Ground-state bootstrap of coupled anharmonic modes

On the whole of ℝ², with ħ = 1, H = ½(p_x² + p_y²) + V and
  V = 0.5x² + 0.1x⁴ + 0.5y² + 0.25y⁴ − 0.25x²y + xy.
Bound the ground energy E₀ on both sides.

Bounds, including derived ones, are rounded outwards (lower ones down, upper ones up). Widths, growth factors and percentages come from the printed numbers, and keep two significant digits.

The partial derivatives of V are
  V_x = 0.4x³ − 0.5xy + x + y
  V_y = y³ − 0.25x² + x + y
Stationarity, ⟨[H, O]⟩ = 0, gives
  O = xp_x: ⟨p_x²⟩ = 0.4⟨x⁴⟩ − 0.5⟨x²y⟩ + ⟨x²⟩ + ⟨xy⟩
  O = yp_y: ⟨p_y²⟩ = ⟨y⁴⟩ − 0.25⟨x²y⟩ + ⟨xy⟩ + ⟨y²⟩
  O = p_x: 0.4⟨x³⟩ − 0.5⟨xy⟩ + ⟨x⟩ + ⟨y⟩ = 0
  O = p_y: ⟨y³⟩ − 0.25⟨x²⟩ + ⟨x⟩ + ⟨y⟩ = 0
So E₀ = ⟨ε⟩, with ε = 0.3x⁴ + 0.75y⁴ − 0.625x²y + x² + 2xy + y².

Every state has ⟨O†O⟩ ≥ 0, and the ground state also has ⟨O†[H, O]⟩ ≥ 0, as O cannot lower its energy. For O = ∂_x + W, with a polynomial W, these are ⟨P⟩ ≥ 0 and ⟨N⟩ ≥ 0, where
  P = xV_x + W² − W_x, N = ½V_xx − 2WV_x + 0.5|∇W|², and likewise in the other variables.

From below:
  O = ∂_x + 0.08 + x + 0.52y + 0.06x² − 0.06y²: P₁ = 0.4036x⁴ − 0.0072x²y² + 0.0036y⁴ + 0.12x³ − 0.4376x²y − 0.12xy² − 0.0624y³ + 2.0096x² + 2.04xy + 0.2608y² + 0.04x + 0.0832y − 0.9936
  O = ∂_y + 0.02 + 0.43x + 1.1y − 0.24x² + 0.13y²: P₂ = 0.0576x⁴ − 0.0624x²y² + 1.0169y⁴ − 0.2064x³ − 0.778x²y + 0.1118xy² + 0.286y³ + 0.1753x² + 1.946xy + 2.2152y² + 0.0172x − 0.216y − 1.0996
  ε − 0.5P₁ − 0.5P₂ = 0.0694x⁴ + 0.0348x²y² + 0.23975y⁴ + 0.0432x³ − 0.0172x²y + 0.0041xy² − 0.1118y³ − 0.09245x² + 0.007xy − 0.238y² − 0.0286x + 0.0664y + 1.0466
This equals 0.945 + vᵀGv, where the positive pivots of G's Gaussian elimination show that it is a sum of squares:
  v = (y², x², y, x, 1), G = [0.23975, 0.0174, −0.0559, 0.00205, −0.13; 0.0174, 0.0694, −0.0086, 0.0216, −0.052; −0.0559, −0.0086, 0.022, 0.0035, 0.0332; 0.00205, 0.0216, 0.0035, 0.01155, −0.0143; −0.13, −0.052, 0.0332, −0.0143, 0.1016], pivots ≈ 0.24, 0.068, 0.0087, 0.0014, 0.0045
Hence E₀ ≥ 0.945.

From above:
  O = ∂_x + 1.5x: N₃ = −1.2x⁴ + 1.5x²y − 2.4x² − 3xy − 0.25y + 1.625
  O = ∂_y + 2y: N₄ = −4y⁴ + x²y − 4xy − 2.5y² + 2.5
  −ε − 0.34N₃ − 0.25N₄ − 0.02V_x + 0.02V_y = 0.108x⁴ + 0.25y⁴ − 0.008x³ − 0.135x²y + 0.02y³ − 0.189x² + 0.03xy − 0.375y² + 0.085y − 1.1775
This equals −1.48 + vᵀGv:
  v = (y², x², y, x, 1), G = [0.25, 0, 0.01, 0, −0.22; 0, 0.108, −0.0675, −0.004, −0.099; 0.01, −0.0675, 0.065, 0.015, 0.0425; 0, −0.004, 0.015, 0.009, 0; −0.22, −0.099, 0.0425, 0, 0.3025], pivots ≈ 0.25, 0.11, 0.022, 0.0019, 0.011
Hence E₀ ≤ 1.48.

Give weight 1 to x and y and weight 2 to each momentum. Both conditions, for all O up to a total weight, and stationarity, for products of two such O, form a semidefinite program in the moments. Its least and greatest ⟨H⟩ bound E₀, and its duals are checked exactly. The width between the bounds is relative to the zero-point energy, E₀ − min V ≈ 1.12.

constraints | free moments | lower | upper | width | seconds
⟨V⟩ with position moments only | 14 | −0.0128 | none | — | 0.01
weight 2, without ⟨O†[H, O]⟩ ≥ 0 | 11 | 0.955 | none | — | 0.02
weight 2 (8 operators) | 17 | 0.955 | 1.387 | 0.39 | 0.03
weight 3 (16 operators) | 35 | 1.1044 | 1.120 | 0.014 | 0.07
weight 4 (30 operators) | 52 | 1.1057993 | 1.10593 | 1.2×10⁻⁴ | 0.3
weight 5 (50 operators) | 85 | 1.10580565 | 1.10580583 | 1.6×10⁻⁷ | 2

Trial states give E₀ ≤ 1.176 (Hartree product) and E₀ ≤ 1.10580567 (44 oscillator states a variable). The bootstrap's upper bound passes the first at weight 3.

With constraints left out at weight 4, each bound's distance from the opposite end of the best interval, [1.10580565, 1.10580567], grows by the factor in brackets:

restriction | lower | upper
no product of two momenta | 1.105761 (×7.0) | 1.10604 (×1.9)
⟨O†[H, O]⟩ ≥ 0 only to weight 3, stationarity kept | 1.1046 (×190) | 1.120 (×110)
⟨O†O⟩ only to weight 3 | 1.10527 (×84) | 1.1094 (×29)
no O of weight 4 acts on x | 1.10543 (×59) | 1.1103 (×36)
no O of weight 4 acts on y | 1.10508 (×110) | 1.1143 (×68)

The same constraints bound other means. The further columns are uncertified.

mean of | certified at weight 4 | a loose optimum at weight 2, without ⟨O†[H, O]⟩ ≥ 0 | Hartree product state
x | [−0.11912, −0.11874] | −0.15 | −0.057
y | [0.11385, 0.11422] | 0.12 | 0.082
x² | [0.50505, 0.50554] | 0.67 | 0.42
y² | [0.41664, 0.41709] | 0.57 | 0.36
xy | [−0.16109, −0.16066] | −0.30 | −0.0047
x⁴ | [0.72641, 0.72703] | 0.51 | 0.51
p_x² | [0.57801, 0.57812] | 0.49 | 0.60

The covariance of x and y is in [−0.14758, −0.14705], so they are anticorrelated. The variance of y is at least 0.403, so the dipole sum rule makes its polarizability at least 4 × 0.403² ≥ 0.649. A Gaussian with variances 0.41 and 0.35, centred at (−0.05, 0.08), gives E₀ ≤ 1.1806, above the best upper bound by 6.7% of the zero-point energy.